The one-dimensional soft-Coulomb model of [Be–He–H]³⁺

Four electrons on a continuous line repel by w(r) = 1/√(r² + 1), in atomic units. Fixed nuclei of charges 4, 2 and 1 at x = −2, 0.5 and 2 attract each with v(x) = −4/√((x + 2)² + 1) − 2/√((x − 0.5)² + 1) − 1/√((x − 2)² + 1). E is the lowest singlet, and E′ the lowest triplet. Nuclear repulsion is not included.

Bounds, including those on v, orbital energies and Onsager's cost, are rounded outwards (lower ones down, upper ones up). Gaps and the percentage recovered come from the printed numbers.

Cutting the line at ±10 with Neumann conditions can only lower E, and v ≥ −0.769 outside. With one, two, three or four electrons out there, their repulsion dropped and the rest bounded as below, the energy is at least −10.494 − 0.769 = −11.263, −7.849 − 2 × 0.769 = −9.387, −4.298 − 3 × 0.769 = −6.605 or −4 × 0.769 = −3.076. So a lower bound for |x| < 10 holds on the whole line, up to −11.263.

At the nuclei, v(−2) = −4 − 2/√7.25 − 1/√17 = −4.985, v(0.5) = −4/√7.25 − 2 − 1/√3.25 = −4.040 and v(2) = −4/√17 − 2/√3.25 − 1 = −3.080. Inside the cuts, orbitals 1 to 4 have energies of at least −4.298, −3.584, −2.931, −2.359. Dropping w gives E ≥ −2 × 4.298 − 2 × 3.584 = −15.764.

Onsager: w is positive definite, so the four electrons with countercharges 1.9, 1.4 and 0.4 at −2, 0.5 and 2 have energy ≥ 0, self-terms included. In place of their repulsion, v becomes −2.1/√((x + 2)² + 1) − 0.6/√((x − 0.5)² + 1) − 0.6/√((x − 2)² + 1), at a cost of ½(4 + 1.9² + 1.4² + 0.4²)w(0) + 0.56w(1.5) + 2.66w(2.5) + 0.76w(4) ≤ 6.348. The new levels inside the cuts give E ≥ −2 × 1.979 − 2 × 1.441 − 6.348 = −13.188, recovering 79% of w's effect (about 3.25).

A preliminary trial state gives E ≤ −12.5. Bazley's inequality w ≥ P[P(w + c)⁻¹P]⁻¹P − c holds for any projection P and shift c > 0. If P keeps the orbital products with energy under the cutoff −12.5 + 6c, all others stay at or above −12.5, and a finite matrix gives the bound. Projected singly, the pairs in the orbitals (1,1,2,2), even or odd under exchange, would trade means for harmonic means:
pair | number | ⟨w⟩ | 1/⟨1/(w + 0.1)⟩ − 0.1
(1,1) even | 1 | 0.777 | 0.725
(1,2) odd | 3 | 0.542 − 0.079 ≈ 0.463 | 0.424
(1,2) even | 1 | 0.542 + 0.079 ≈ 0.621 | 0.536
(2,2) even | 1 | 0.653 | 0.549
First order is about −15.764 + 0.777 + 3 × 0.463 + 0.621 + 0.653 ≈ −12.324. The cutoff −11.9 keeps 56 singlets and gives −12.523. The best trial state's main configurations in the first eight orbitals have these uncertified weights.
orbitals | energy | in that matrix's lowest state | in the best trial state
(1,1,2,2) | −2 × 4.298 − 2 × 3.584 = −15.764 | 0.8295 | 0.8267
(1,1,2,3) | −2 × 4.298 − 3.584 − 2.931 = −15.111 | 0.0766 | 0.0771
(1,1,2,4) | −2 × 4.298 − 3.584 − 2.359 = −14.539 | 0.0546 | 0.0558
(1,2,2,3) | −4.298 − 2 × 3.584 − 2.931 = −14.397 | 0.0330 | 0.0326
(1,2,2,4) | −4.298 − 2 × 3.584 − 2.359 = −13.825 | 0.0017 | 0.0019
(1,2,3,3) | −4.298 − 3.584 − 2 × 2.931 = −13.744 | 0.0013 | 0.0014
(1,1,3,3) | −2 × 4.298 − 2 × 2.931 = −14.458 | 0.0011 | 0.0012
all others | – | 0.0022 | 0.0033

Rayleigh–Ritz with walls at ±10 gives upper bounds, and gaps are relative to w's effect, 3.25.
c | cutoff | Neumann states | lower | upper | gap | time
0.1 | −11.9 | 56 | −12.523 | −12.507 | 0.49% | 50 ms
0.3 | −10.7 | 148 | −12.5144 | −12.5092 | 0.16% | 80 ms
0.7 | −8.3 | 712 | −12.5110 | −12.5098 | 0.037% | 0.37 s
At the fixed cutoff −10.7, c = 0.015 gives −12.5175, c = 0.15 gives −12.5157, c = 0.3 gives −12.5144 and c = 0.33 gives only the omitted states' −10.7 − 6 × 0.33 = −12.68. Altogether −12.5110 ≤ E ≤ −12.5098.

The same method encloses the other state.
state | bound without w (inside the cuts) | main orbitals and weight | lower | upper | minus E
lowest triplet | −15.111 | (1,1,2,3), 82% | −12.0467 | −12.0454 | [0.4631, 0.4656]

Moving the three nuclei gives:
spacings | nuclear repulsion | that plus E | E′ − E
1.5, 0.5 | 2w(0.5) + 8w(1.5) + 4w(2) = 8.0153 | [−6.2901, −6.2883] | [0.6835, 0.6872]
2, 1 | 2w(1) + 8w(2) + 4w(3) = 6.2568 | [−7.0949, −7.0935] | [0.5830, 0.5875]
2.5, 1.5 | 2w(1.5) + 8w(2.5) + 4w(4) = 5.05067 | [−7.4604, −7.4591] | [0.4631, 0.4656]
3, 2 | 2w(2) + 8w(3) + 4w(5) = 4.2087 | [−7.6151, −7.6128] | [0.3592, 0.3673]
4, 3 | 2w(3) + 8w(4) + 4w(7) = 3.1384 | [−7.7000, −7.6947] | [0.2545, 0.2656]
The total falls at each step outwards.